Closed-walk bounds for the Γ-matrix Kitaev model on a bond-depleted diamond lattice, K = (1, 1, 3, 3)

Spins 3/2, each with five anticommuting Hermitian matrices Γ that square to 1, sit on an infinite diamond lattice with 1/8 of its bonds removed. Its 3D cell has four sites (A1, A2, B1, B2), and B2(0,0,1) is B2 shifted by (0,0,1) cells. Each cell's seven bonds form four symmetry classes:
class 1, K₁ = 1: A1–B1, A2–B2 (making dimers)
class 2, K₂ = 1: B1–B2(0,0,1), B1–B2(1,0,1) (making chains)
class 3, K₃ = 3: A1–A2(0,1,0), A1–A2(−1,1,0) (making chains)
class 4, K₄ = 3: A1–A2 (making dimers)
A site uses a different Γ for each of its bonds in H = Σ K ΓᵢΓⱼ. Bound the ground-state energy per site, e, without assuming a flux sector.

Bounds are rounded outwards (lower ones down, upper ones up). Gaps come from the printed bounds.

Kitaev's mapping turns H into free Majorana fermions with conserved bond signs uᵢⱼ = −uⱼᵢ = ±1. For the best signs, e = −⟨|ε|⟩/2, averaged over the eigenvalues ε of Mᵢⱼ = iKuᵢⱼ. Row sums show |ε| ≤ 10. The moments μₙ = ⟨εⁿ⟩ count closed walks, and odd loops cancel against their reverses. Let w₁, w₂, w₃ be the mean product of iu around these loops, from −1 (π flux) to 1:
w₁: A1–A2–A1(1,−1,0)–A2(1,0,0)–A1(1,0,0)–A2(0,1,0), one hexagon a cell
w₂: A1–B1–B2(1,0,1)–B1(1,0,0)–A1(1,0,0)–A2(0,1,0), two hexagons a cell
w₃: A1–A2–B2–B1(0,0,−1)–B2(1,0,0)–A2(1,0,0)–A1(1,0,0)–A2(0,1,0), two octagons a cell
With ΣK² = 28 at A1 and 3 at B1,
  μ₂ = 31/2
  μ₄ = 1339/2
  μ₆ = 35678 + 2187w₁ + 54w₂
  μ₈ = 4117587/2 + 332424w₁ + 5112w₂ + 648w₃
  μ₁₀ = 248635581/2 + 35156025w₁ + 406350w₂ + 88290w₃ + 904500v
where −1 ≤ v ≤ 1 averages the 20 further loops a cell that 10 steps can trace.

Cauchy–Schwarz gives e ≥ −√μ₂/2 ≥ −1.9686. An even polynomial that touches t = |ε| from above at 5/2 and 15/2 uses more:
  2671875 + 587500t² − 9200t⁴ + 64t⁶ − 2400000t = (2t − 5)²(2t − 15)²(475 + 80t + 4t²) ≥ 0.
Averaging gives 2400000⟨|ε|⟩ ≤ 7902117 + 139968w₁ + 3456w₂, which is at most 8045541, at w₁ = 1 and w₂ = 1. So e ≥ −2681847/1600000 > −1.6762.

For a trial sector, take u = 1 along each bond as listed, but −1 on B1–B2(0,0,1) and A1–A2(0,1,0), repeated in every cell. Then w₁ = 1, w₂ = 1 and w₃ = 1, and this sector has μ₄ = 1339/2 and μ₆ = 37919. Hölder's inequality gives e ≤ −√(μ₂³/μ₄)/2 ≤ −1.1792, and polynomials under |ε| of degree 8, 12 and 32 give −1.3695, −1.4472 and −1.5379. An uncertified band sum is −1.5580.

Any even polynomial above |ε| on [0, 10] bounds e from below once every loop is given its worst flux. A linear program picks one of each degree, and Sturm's theorem checks it. The last two columns describe the uncertified optimum, and like the gap they use the loop relations.
degree | loop types | e ≥ | with loop relations | relative gap to −1.5379 | touches at t | w₁, w₂, w₃
2 | 0 | −1.9686 | −1.9686 | 28% | 3.9 | –
4 | 0 | −1.8061 | −1.8061 | 17% | 3.2, 10.0 | –
6 | 2 | −1.6746 | −1.6746 | 8.9% | 2.4, 7.7 | 1, 1
8 | 3 | −1.6475 | −1.6473 | 7.1% | 2.1, 7.1, 10.0 | 1, 1, 1
10 | 13 | −1.6135 | −1.6125 | 4.9% | 1.8, 5.7, 8.4 | 1, 1, 1
12 | 31 | −1.6068 | −1.6034 | 4.3% | 1.7, 5.3, 8.2, 10.0 | 1, 1, 1
14 | 135 | −1.5971 | −1.5897 | 3.4% | 1.5, 4.5, 7.1, 8.7 | 1, 1, 1
Loops of types 1 and 2 merge into one of type 3, whose sign is their product. That relation requires w₁ + w₂ − w₃ ≤ 1. Without the relations, the optimum at degree 8 has w₁ = 1, w₂ = 1 and w₃ = −1, which makes the left side 3.

The best lower bound is the table's entry for degree 14 with loop relations, from a separate polynomial that isn't printed. So −1.5897 ≤ e ≤ −1.5379. The 0.0518 between the bounds is too wide for this energy argument to fix the sign of w₁, w₂ or w₃.